Free energy of the ternary alloy on the honeycomb lattice

The infinite honeycomb lattice has sites A and B in each cell (x,y). The bonds are A–B, A–B(−1,0), A–B(0,−1) and their translates, where a bare letter means cell 0. Each site holds an atom a, b or c, at equal chemical potentials. aᵢ is 1 if site i holds a, [ab]ᵢⱼ is 1 if the two sites hold one a and one b, both are otherwise 0, and so on. The Boltzmann weight has a factor (5/2)^([ab]ᵢⱼ) · (4/3)^([ac]ᵢⱼ) · 3^([bc]ᵢⱼ) for each bond. Z sums these weights on a box of N sites with free boundaries. Bound p = lim (ln Z)/N, which is −βf per site.

Bounds are rounded outwards (lower ones down, upper ones up). Gaps and percentages come from the printed numbers.

Give the states a, b, c independent probabilities (6/67, 56/67, 5/67) on A; (13/36, 1/18, 7/12) on B. By Gibbs–Bogoliubov, p is at least any state's entropy plus its mean log weight, here 0.7012 + 0.4602 ln(5/2) + 0.1188 ln(4/3) + 0.7376 ln 3, so p ≥ 1.9673.

Order the sites by y, then x, then letter, and write the weight as a product of one factor W per site, which depends on that site and on a few earlier ones, its shield. Summing over the last site turns its W into a number R(shield), and so on backwards, so each site multiplies Z by between min R and max R. Moving a positive factor from some sites in one W to their translates in another leaves p unchanged, and can make R more even. Each site is numbered 0, and its shield 1, 2, … is the first k of its list, but always includes those before the semicolon, with which it interacts.
A: B(−1,0), B(0,−1); B(1,−1), B(2,−1), B(3,−1), B(−2,0)
B: A; B(1,−1), B(−1,0), B(2,−1), B(3,−1), B(−2,0)

With nothing moved, only the sites that interact with site 0 matter.
A: W = (5/2)^([ab]₀₁ + [ab]₀₂) · (4/3)^([ac]₀₁ + [ac]₀₂) · 3^([bc]₀₁ + [bc]₀₂), so R(aa) = 1 + 25/4 + 16/9 = 325/36, R(ab) = R(ba) = 2×5/2 + 4 = 9, R(ac) = R(ca) = 2×4/3 + 15/2 = 61/6, R(bb) = 25/4 + 1 + 9 = 65/4, R(bc) = R(cb) = 10/3 + 2×3 = 28/3, R(cc) = 16/9 + 9 + 1 = 106/9.
B: W = (5/2)^([ab]₀₁) · (4/3)^([ac]₀₁) · 3^([bc]₀₁), so R(a) = 1 + 5/2 + 4/3 = 29/6, R(b) = 5/2 + 1 + 3 = 13/2, R(c) = 4/3 + 3 + 1 = 16/3.
Hence 9 × 29/6 ≤ e^(2p) ≤ 65/4 × 13/2, and 1.886 ≤ p ≤ 2.330.

At k = 1, move factors from 1 of A to 0 of B; 1 of B to 0 of A and 2 of A to 0 of B.
A: W = (5/2)^([ab]₀₁ + [ab]₀₂) · (4/3)^([ac]₀₁ + [ac]₀₂) · 3^([bc]₀₁ + [bc]₀₂) · (7/6)^a₁ · (9/10)^(a₀ + b₁) · (7/8)^b₂ · (13/12)^b₀, so R(aa) = 11.02, R(ab) = 9.145, R(ac) = 1.4000 + 9.4792 + 1.5556 ≈ 12.43, R(ba) = 2.025 + 2.438 + 3.600 = 8.063, R(bb) = 12.37, R(bc) = 8.325, R(ca) = 10.66, R(cb) = 8.094, R(cc) = 12.35.
B: W = (5/2)^([ab]₀₁) · (4/3)^([ac]₀₁) · 3^([bc]₀₁) · (6/7)^a₀ · (10/9)^(a₁ + b₀) · (8/7)^b₀ · (12/13)^b₁, so R(a) = 20/21 + 2000/567 + 40/27 = 3380/567, R(b) = 180/91 + 320/273 + 36/13 = 1616/273, R(c) = 8/7 + 80/21 + 1 = 125/21.
Hence, rounding outwards, 8.062 × 1616/273 ≤ e^(2p) ≤ 12.44 × 3380/567, and 1.932 ≤ p ≤ 2.154.

At k = 2, move factors from 1,2 of A to 0,2 of B; 1 of A to 0 of B and 2 of A to 0 of B.
A: W = (5/2)^([ab]₀₁ + [ab]₀₂) · (4/3)^([ac]₀₁ + [ac]₀₂) · 3^([bc]₀₁ + [bc]₀₂) · (11/8)^([ab]₁₂) · (16/11)^([bc]₁₂) · (8/7)^(a₁ + a₂) · (11/13)^(b₁ + b₂), so R(aa) = 64/49 + 400/49 + 1024/441 = 5200/441, R(ab) = R(ba) = 2×605/182 + 484/91 = 1089/91, R(ac) = R(ca) = 2×32/21 + 60/7 = 244/21, R(bb) = 3025/676 + 121/169 + 1089/169 = 605/52, R(bc) = R(cb) = 160/39 + 2×48/13 = 448/39, R(cc) = 16/9 + 9 + 1 = 106/9.
B: W = (5/2)^([ab]₀₁) · (4/3)^([ac]₀₁) · 3^([bc]₀₁) · (8/11)^([ab]₀₂) · (11/16)^([bc]₀₂) · (7/8)^(2a₀) · (13/11)^(2b₀), so R(aa) = 4.638, R(ab) = 4.965, R(ac) = 0.766 + 2.401 + 1.333 = 4.500, R(ba) = 1.914 + 1.016 + 3.000 = 5.930, R(bb) = 4.851, R(bc) = 5.874, R(ca) = 5.068, R(cb) = 5.620, R(cc) = 4.902.
Hence, rounding outwards, 448/39 × 4.499 ≤ e^(2p) ≤ 1089/91 × 5.930, and 1.972 ≤ p ≤ 2.132.

Next, arbitrary moved factors are optimized for each side separately, the lower one by a local search. The upper bound is then the Markov entropy decomposition, which replaces the entropy per site by that of a site given its shield. Gaps are relative to Δ = p − 1.8661, the gain over uniformly random states, which is 0.188 at the midpoint of the best bounds.
k | shield states | p ≥ | p ≤ | gap/Δ | time
1 | 12 | 2.010 | 2.135 | 66% | 0.2 s
2 | 18 | 2.026 | 2.083 | 30% | 0.2 s
3 | 54 | 2.041 | 2.070 | 15% | 0.2 s
4 | 162 | 2.0506 | 2.0581 | 4.0% | 0.3 s
5 | 486 | 2.0520 | 2.0576 | 3.0% | 0.6 s
6 | 1,458 | 2.0536 | 2.0555 | 1.0% | 5 s

Adding B(2,−1) for A and B(2,−1) for B at k = 4 divides the gap by 3.9, while adding B(3,−1) for A and B(3,−1) for B at k = 5 removes 25% of it. The Bethe approximation, 2.0514, lies 1.2% of Δ below the best lower bound. At k = 5, the upper bound is 2.330 with nothing moved, 2.1345 with one-site factors, 2.0605 with pairs and 2.0576 with triples, as with all factors.

The local distribution that attains the k = 6 upper bound has, uncertified, ⟨[ab]ᵢⱼ⟩ = 0.286, ⟨[ac]ᵢⱼ⟩ = 0.119 and ⟨[bc]ᵢⱼ⟩ = 0.427, against 0.307, 0.079 and 0.492 in the product state. With the weight 3^([bc]ᵢⱼ) changed to w^([bc]ᵢⱼ), the bounds on p are these.
w | product state ≥ | k = 5 ≥ | k = 5 ≤
3/2 | 1.667 | 1.7599 | 1.7617
2 | 1.755 | 1.8512 | 1.8529
5/2 | 1.852 | 1.9495 | 1.9522
3 | 1.967 | 2.0520 | 2.0576
4 | 2.230 | 2.264 | 2.283
5 | 2.493 | 2.504 | 2.517
8 | 3.138 | 3.1398 | 3.1412